Two-sided bounds for a Dirac particle in the Hulthén potential

In the continuum in three dimensions (ħ = c = 1, unit mass), the radial Dirac equations are G′ + κG/r = (1 + E − V)F and F′ − κF/r = (1 − E + V)G, with V = −0.006/(e^(0.01r) − 1). The less singular solution is taken at r = 0. Bound the lowest level above −1 for κ = −3 (3d5/2), κ = 2 (3d3/2) and κ = −4 (4f7/2). Errors are relative to the binding energy 1 − E.

Bounds are rounded outwards (lower ones down, upper ones up). Errors come from the printed numbers.

Eliminating F shows that Q = ∫[(G′ + κG/r)²/(1 + E − V) + (1 − E + V)G²] dr vanishes on an eigenfunction. Its denominator is positive for E > −1, as V ≤ 0. Completing the square with any guess y(r) for −F/G gives Q ≥ ∫(1 + y²)(L − E)G² dr, where L = V + (1 − y² + y′ − 2κy/r)/(1 + y²). So E ≥ inf L. Since Q falls as E rises, any G with Q < 0 at a trial energy under 1 puts a level below it (Talman's minimax). Averages are taken in G². From a simple start, and with coefficients from convex optimization, each step adds the term that does best and can be rounded and proved in interval arithmetic, with near ties going to the shorter formula. A few of the others, picked by rank, are compared with it, using unrounded and uncertified optima. The tables give L at a few radii, the lower bound's error, and the time to round and prove it. Errors are measured from the middle of a validated node count's interval.

Take κ = −3 (3d5/2). As V ≥ −0.6/r, E ≥ √(1 − (0.6/3)²) ≥ 0.9797 (17%).
1. With y = 0.1011, L = V + (0.98977879 + 0.6066/r)/1.01022121 ≥ 0.9797, tightest at r = ∞.
2. Adding 1/(50 + r) removes 97% of the error. That gain would be 99% as large with e^(−0.02r) and 68% with r/√(0.25 + r²). With y = 0.0936 + 0.47/(50 + r), y′ + 6y/r = 0.5616/r + 2.35(60 + r)/(r(50 + r)²) and L ≥ 0.98261, tightest at r ≈ 14.
3. Adding r/(2500 + r²) removes 97% of the error. That gain would be 97% as large with r e^(−0.02r) and 27% with r/(5 + r). With y = 0.0933 + 0.396/(50 + r) + 0.2613r/(2500 + r²), y′ + 6y/r = 0.5598/r + 1.98(60 + r)/(r(50 + r)²) + 1.3065(3500 + r²)/(2500 + r²)² and L ≥ 0.9827073, tightest at r ≈ 10 and 23.
4. Adding r/(100 + r²) removes 35% of the error. That gain would be 96% as large with r e^(−0.5r) and 19% with e^(−0.5r). With y = 0.09338 + 0.383/(50 + r) + 0.261r/(2500 + r²) + 0.00248r/(100 + r²), y′ + 6y/r = 0.56028/r + 1.915(60 + r)/(r(50 + r)²) + 1.305(3500 + r²)/(2500 + r²)² + 0.0124(140 + r²)/(100 + r²)² and L ≥ 0.9827082, tightest at r ≈ 9.5 and 21.
A node count gives 0.982709867 < E < 0.982709869.
step | L(6) | L(11) | L(16) | L(24) | L(40) | error | time
1 | 0.9828 | 0.9828 | 0.9827 | 0.9827 | 0.9826 | 17% | 30 ms
2 | 0.983174 | 0.982654 | 0.982619 | 0.982753 | 0.983080 | 0.58% | 0.1 s
3 | 0.9827223 | 0.9827075 | 0.9827088 | 0.9827075 | 0.9827539 | 0.015% | 0.2 s
4 | 0.9827098 | 0.9827084 | 0.9827089 | 0.9827088 | 0.9827564 | 0.0096% | 0.3 s
G = r³ e^(−0.2r) has ⟨V⟩ ≈ −0.037087434 and ⟨0.2²/(1.982718 − V)⟩ ≈ 0.019805407, whose sum is below −0.017282, so E ≤ 0.982718 (0.047%). G = r^2.93 e^(−0.199r) has ⟨V⟩ ≈ −0.03783697110 and ⟨(0.07/r + 0.199)²/(1.9827099 − V)⟩ ≈ 0.02054685645, whose sum is below −0.0172901, so E ≤ 0.9827099 (0.00019%). The Schrödinger equation gives about 0.982912, rest mass included, which these bounds exclude even without the node count.

Take κ = 2 (3d3/2).
1. With y = −0.154, L = V + (0.976284 + 0.616/r)/1.023716 ≥ 0.9536, tightest at r = ∞.
2. Adding r/(0.5 + r) removes 98% of the error. That gain would be 96% as large with r/√(100 + r²). With y = −4.8 + 4.896r/(0.5 + r), y′ − 4y/r = 19.2/r − 9.792(3 + 8r)/(1 + 2r)² and L ≥ 0.98163, tightest at r ≈ 11.
3. Adding r/(50 + r) removes 94% of the error. That gain would be 97% as large with e^(−0.02r). With y = −5.05 + 5.1584r/(0.5 + r) − 0.0138r/(50 + r), y′ − 4y/r = 20.2/r − 10.3168(3 + 8r)/(1 + 2r)² + 0.0276(75 + 2r)/(50 + r)² and L ≥ 0.982246, tightest at r ≈ 7.7 and 18.
A node count gives 0.982285887 < E < 0.982285888.
step | L(5) | L(10) | L(16) | L(23) | L(40) | error | time
1 | 0.9570 | 0.9568 | 0.9567 | 0.9566 | 0.9565 | 162% | 20 ms
2 | 0.98679 | 0.98167 | 0.98197 | 0.98252 | 0.98321 | 3.7% | 0.1 s
3 | 0.982609 | 0.982261 | 0.982251 | 0.982265 | 0.982460 | 0.23% | 0.3 s
G = r³ e^(−0.21r) has ⟨V⟩ ≈ −0.03908328 and ⟨(5/r − 0.21)²/(1.9823 − V)⟩ ≈ 0.02138302, whose sum is below −0.0177, so E ≤ 0.9823 (0.080%). G = r^2.84 e^(−0.199r) has ⟨V⟩ ≈ −0.0391261143 and ⟨(4.84/r − 0.199)²/(1.9822864 − V)⟩ ≈ 0.0214124723, whose sum is below −0.0177136, so E ≤ 0.9822864 (0.0029%).

Take κ = −4 (4f7/2). As V ≥ −0.6/r, E ≥ √(1 − (0.6/4)²) ≥ 0.98868 (34%).
1. With y = 0.0755, L = V + (0.99429975 + 0.604/r)/1.00570025 ≥ 0.98866, tightest at r = ∞.
2. Adding r/(100 + r) removes 98% of the error. That gain would be 99% as large with e^(−0.01r). With y = 0.0775 − 0.0121r/(100 + r), y′ + 8y/r = 0.62/r − 0.0484(225 + 2r)/(100 + r)² and L ≥ 0.991478, tightest at r ≈ 25 and ∞.
3. Adding r e^(−0.01r) removes 99% of the error. That gain would be 99% as large with e^(−0.02r). With y = 0.07544 − 0.0103r/(100 + r) + 0.0000834r e^(−0.01r), y′ + 8y/r = 0.60352/r − 0.0412(225 + 2r)/(100 + r)² + 0.000000834(900 − r)e^(−0.01r) and L ≥ 0.99153651, tightest at r ≈ 32.
A node count gives 0.9915372513 < E < 0.9915372514.
step | L(10) | L(20) | L(29) | L(40) | L(60) | error | time
1 | 0.99167 | 0.99159 | 0.99154 | 0.99148 | 0.99138 | 34% | 20 ms
2 | 0.992010 | 0.991508 | 0.991486 | 0.991562 | 0.991741 | 0.70% | 80 ms
3 | 0.99153662 | 0.99153696 | 0.99153657 | 0.99153718 | 0.9915480 | 0.0088% | 0.2 s
G = r⁴ e^(−0.15r) has ⟨V⟩ ≈ −0.0196496957 and ⟨0.15²/(1.99153793 − V)⟩ ≈ 0.0111876162, whose sum is below −0.00846207, so E ≤ 0.99153793 (0.0080%). G = r^3.93 e^(−0.148r) has ⟨V⟩ ≈ −0.01974477842 and ⟨(0.07/r + 0.148)²/(1.99153727 − V)⟩ ≈ 0.01128204552, whose sum is below −0.00846273, so E ≤ 0.99153727 (0.00022%).

Without the node counts, the best bounds above put E(2) − E(−3) between −0.000464 and −0.000421, which fixes the sign of this spin–orbit splitting, and E(−4) − E(2) between 0.009250 and 0.009292.